Ground state of 21 particles with the Riesz repulsion 1/r² in a 2D harmonic trap

21 identical classical particles move in 2 dimensions, each with the energy U = ρ²/2 at distance ρ from the centre. Each of the 210 pairs adds v = 1/r², with r the straight-line distance. Enclose the lowest energy E₀ over all configurations.

Bounds are rounded outwards (lower ones down, upper ones up). Gaps come from the printed bounds, and shares of the gap are rounded so that they add up.

The tangent in r² at r = 2.55 gives v ≥ 0.30757 − 0.023651r² (rounded outwards). As Σ_pairs r² ≤ 21 Σρ², each particle is left with U − 0.496671ρ² ≥ 0, and E₀ ≥ 64.5. A regular 21-gon at ρ = 2.46 has the distances 0.733, 1.45, 2.135, 2.772, 3.346, 3.847, 4.261, 4.58, 4.797, 4.906. Unrounded, they give v = 1.86, 0.475, 0.219, 0.130, 0.0893, 0.0676, 0.0551, 0.0477, 0.0435, 0.0415, with U = 3.0258, so E₀ ≤ 127.2.

The best of 600 numerical descents (one mirror line), with its particles grouped by ρ, and with distances and energies from the unrounded positions:
particles | ρ | azimuths φ (°) | nearest r | ΣU | Σv within
2 | 0.48 to 0.54 | 60 240 | 1.019 | 0.261 | 0.963
7 | 1.26 to 1.57 | 33 88 138 188 240 292 343 | 1.09 to 1.15 | 7.260 | 6.783
12 | 2.48 to 2.76 | 0 30 60 91 121 151 180 210 240 270 301 330 | 1.19 to 1.33 | 40.161 | 10.603
Pairs between rows add 7.461 (1 with 2), 3.742 (1 with 3), 18.129 (2 with 3). The total, verified and rounded up, gives E₀ ≤ 95.37.

Let K(x, x′) = Σ_m K_m(ρ, ρ′) cos m(φ − φ′). If each K_m is a positive semidefinite form in a few functions of ρ, then Σ_ij K, with i = j included, is a sum of squares. Subtracting it and sharing the one-body terms among the pairs gives E₀ ≥ 210 min [v − 2K(x, x′) + W(x) + W(x′)] with W = [U − K(x, x)]/20. With functions adapted to the trial configuration above, a semidefinite program picks K at sampled positions, and the minimum is then bounded rigorously on small cells, and far out by the growth of U. Its dual, the relaxed optimum, is a pair distribution that no configuration need have. The table gives its (uncertified) particle count and mean ρ in zones cut midway between the rows above. Gaps are relative to 21a|v′(a)| = 29.2, with a = 1.20 the median nearest distance.
functions for m = 0, 1, … | relaxed optimum | lower bound | gap | seconds
3 2 1 1 1 | 0.1 at 0.5, 14.75 at 1.46, 6.15 at 2.58 | 80.1 | 52% | 6.3
4 3 2 2 1 1 1 | 3.36 at 0.55, 10.86 at 1.87, 6.78 at 2.56 | 88.83 | 22% | 6.7
6 4 4 3 3 2 2 1 1 1 1 | 1.46 at 0.32, 8.16 at 1.43, 11.38 at 2.56 | 94.12 | 4.3% | 6.2
8 6 6 5 5 4 4 3 3 2 2 2 1 1 1 | 2.5 at 0.63, 7 at 1.5, 11.5 at 2.6 | 95.12 | 0.86% | 8.8
10 8 8 7 7 6 6 6 5 5 4 4 3 3 3 2 2 2 1 1 1 | 1.89 at 0.5, 7.36 at 1.45, 11.75 at 2.59 | 95.22 | 0.51% | 19

A harmonic costs nothing on a thin ring where its own sum vanishes. On the trial's largest row, the unrounded angles give Σ_ij cos m(φ − φ′) = 0.0005, 0.01, 0.0008, 0.0002, 0.02, 1×10⁻⁵, 0.05, 0.0003, 0.01, 0.29, 0.05, 142.73, 0.1, 0.55 for m = 1 to 14. Of the best kernel's gap of 0.15 (with shares from unrounded values), 16% is the trial's Σ_ij K, led by m = 0 (5%), m = 2 (3%) and m = 7 (3%). Passing from sampled positions to whole cells loses 47%, and the rest is pairs above the minimum.

The number n of particles with ρ < 2 is 9 in the trial and 9.25 in the best kernel's relaxed optimum. Once n is fixed, pairs with two, one or no particles there can have separate minima. For n = 9 a new kernel gives 36 × 0.45262 + 108 × 0.45345 + 66 × 0.45426 ≥ 95.24. One more kernel is made for n = 0 to 8 together and one for n = 10 to 21 together (71 s in all), and each n takes the best bound from any kernel, the earlier ones included:
n | E, at least
0 to 6 | 95.47
7 | 95.38
8 | 95.30
9 | 95.24
10 | 95.26
11 | 95.30
12 | 95.35
13 to 21 | 95.40
Bounds above 95.37 rule out all but n = 8 to 12 for a ground state. In all, 95.24 ≤ E₀ ≤ 95.37, a gap of 0.45% against the tangent's 106%.